Ising ring of four spins with a uniform cavity mode

With Pauli matrices X, Y, Z, and no cut-off on the quanta, whose energy is the unit,
H = h + a†a + gV(a + a†), g = 0.3,
h = 0.25(X₁ + X₂ + X₃ + X₄) − 0.5(Z₁Z₂ + Z₁Z₄ + Z₂Z₃ + Z₃Z₄),
V = X₁ + X₂ + X₃ + X₄.
Enclose the lowest energy E.

Bounds are rounded outwards (lower ones down, upper ones up). Gaps come from the printed numbers.

h has the lowest level −2.136. With |A|² = A†A, dropping |a + gV|² leaves h − 0.09V² ≥ −2.968, where
V² = 4 + 2(X₁X₂ + X₁X₃ + X₁X₄ + X₂X₃ + X₂X₄ + X₃X₄).
The bound ignores the commutators
C = [h, V] = −i(Y₁Z₂ + Z₁Y₂ + Y₁Z₄ + Z₁Y₄ + Y₂Z₃ + Z₂Y₃ + Y₃Z₄ + Z₃Y₄),
D = [V, C] = −4(Y₁Y₂ − Z₁Z₂ + Y₁Y₄ − Z₁Z₄ + Y₂Y₃ − Z₂Z₃ + Y₃Y₄ − Z₃Z₄),
C†C = 8 + 2(X₁X₂ + X₁X₄ + X₂X₃ + X₃X₄) + 4(Y₁Y₃ + Z₁Z₃ + Y₂Y₄ + Z₂Z₄) + 2(Y₁Y₂Z₃Z₄ + Y₁Z₂Z₃Y₄ + Z₁Y₂Y₃Z₄ + Z₁Z₂Y₃Y₄) + 4(Y₁Z₂Y₃Z₄ + Z₁Y₂Z₃Y₄).

Eigenstates have ⟨[H, Va]⟩ = ⟨(C − V)a − gV²⟩ = 0. Adding cg times this and its adjoint turns the square into |a + g(1 − c)V − gcC|², and leaves h − g²[(1 + c²)V² − c(1 − c)D + c²C†C]. Its lowest level, a lower bound on E for any c, is at least −2.912 at c = 0.05, −2.877 at 0.1, −2.863 at 0.15, −2.870 at 0.2 and −2.898 at 0.25 (near the best of eleven values tried, 9 ms in all). For c = 0.15 the operator is
h − 0.092025V² + 0.011475D − 0.002025C†C = −0.3843 + 0.25(X₁ + X₂ + X₃ + X₄) − 0.1881(X₁X₂ + X₁X₄ + X₂X₃ + X₃X₄) − 0.0459(Y₁Y₂ + Y₁Y₄ + Y₂Y₃ + Y₃Y₄) − 0.4541(Z₁Z₂ + Z₁Z₄ + Z₂Z₃ + Z₃Z₄) − 0.18405(X₁X₃ + X₂X₄) − 0.0081(Y₁Y₃ + Z₁Z₃ + Y₂Y₄ + Z₂Z₄) − 0.00405(Y₁Y₂Z₃Z₄ + Y₁Z₂Z₃Y₄ + Z₁Y₂Y₃Z₄ + Z₁Z₂Y₃Y₄) − 0.0081(Y₁Z₂Y₃Z₄ + Z₁Y₂Z₃Y₄).

The adiabatic bound works with the coordinate q = (a + a†)/2 instead. The zero-point energy of an oscillator of frequency κ gives a†a ≥ (1 − κ²)q² − (1 − κ)/2, and what is left can be minimized at each q. The lowest level of h + 0.6qV is concave in q, so it lies above its chords, and its slope is at most 2.4 in size. At q = −1.4, −1.2, …, 1.4 it is at least −2.866, −2.537, −2.282, −2.114, −2.025, −2.001, −2.035, −2.136, −2.319, −2.588, −2.927, −3.313, −3.728, −4.162, −4.607. With κ = 0.2 the worst piece is −1.558 − 2.17q + 0.96q² − 0.4, at q ≈ 1.130, so E ≥ −3.185. A finer and wider grid gives −3.183 at κ = 0.2, and a coherent state at q = 1.1 gives E ≤ −2.732.

Ritz gives −2.440 with 1 quantum, −2.625 with 2, −2.762 with 4 and −2.783028 with 8. From below, E ≥ x if every 16×16 pivot Fₙ = h + n − x − (n + 1)g²VFₙ₊₁⁻¹V is positive, where a completed square shows Fₙ ≥ n/2 for large n. With that and Ritz at 19 quanta, E is in [−2.7830745, −2.7830744] (40 ms). Relative to the shift from h's level (≈ 0.647) the gaps are 29% (square), 12% (commutator) and 62% (adiabatic).

uncertified means | h | V² | D | C†C
lowest level at c = 0 | −1.88 | 12.06 | 14.72 | 13.66
at c = 0.15 | −1.79 | 12.90 | 12.79 | 14.34
Ritz state, with ⟨a†a⟩ ≈ 1.0 | −1.65 | 13.56 | 10.49 | 15.94

As g varies, with the lower bounds on the left:
g | square | commutator (c) | adiabatic (κ) | E | coherent state
0.075 | −2.171 | −2.161 (0.2) | −2.244 (0.88) | [−2.155, −2.154] | −2.143
0.15 | −2.290 | −2.250 (0.2) | −2.411 (0.65) | [−2.221, −2.220] | −2.177
0.225 | −2.536 | −2.453 (0.2) | −2.690 (0.4) | [−2.390, −2.389] | −2.306
0.3 | −2.968 | −2.863 (0.15) | −3.183 (0.2) | [−2.784, −2.783] | −2.732
0.45 | −4.516 | −4.438 (0.1) | −4.860 (0.1) | [−4.389, −4.388] | −4.377
0.6 | −6.923 | −6.872 (0.05) | −7.331 (0.05) | [−6.845, −6.844] | −6.840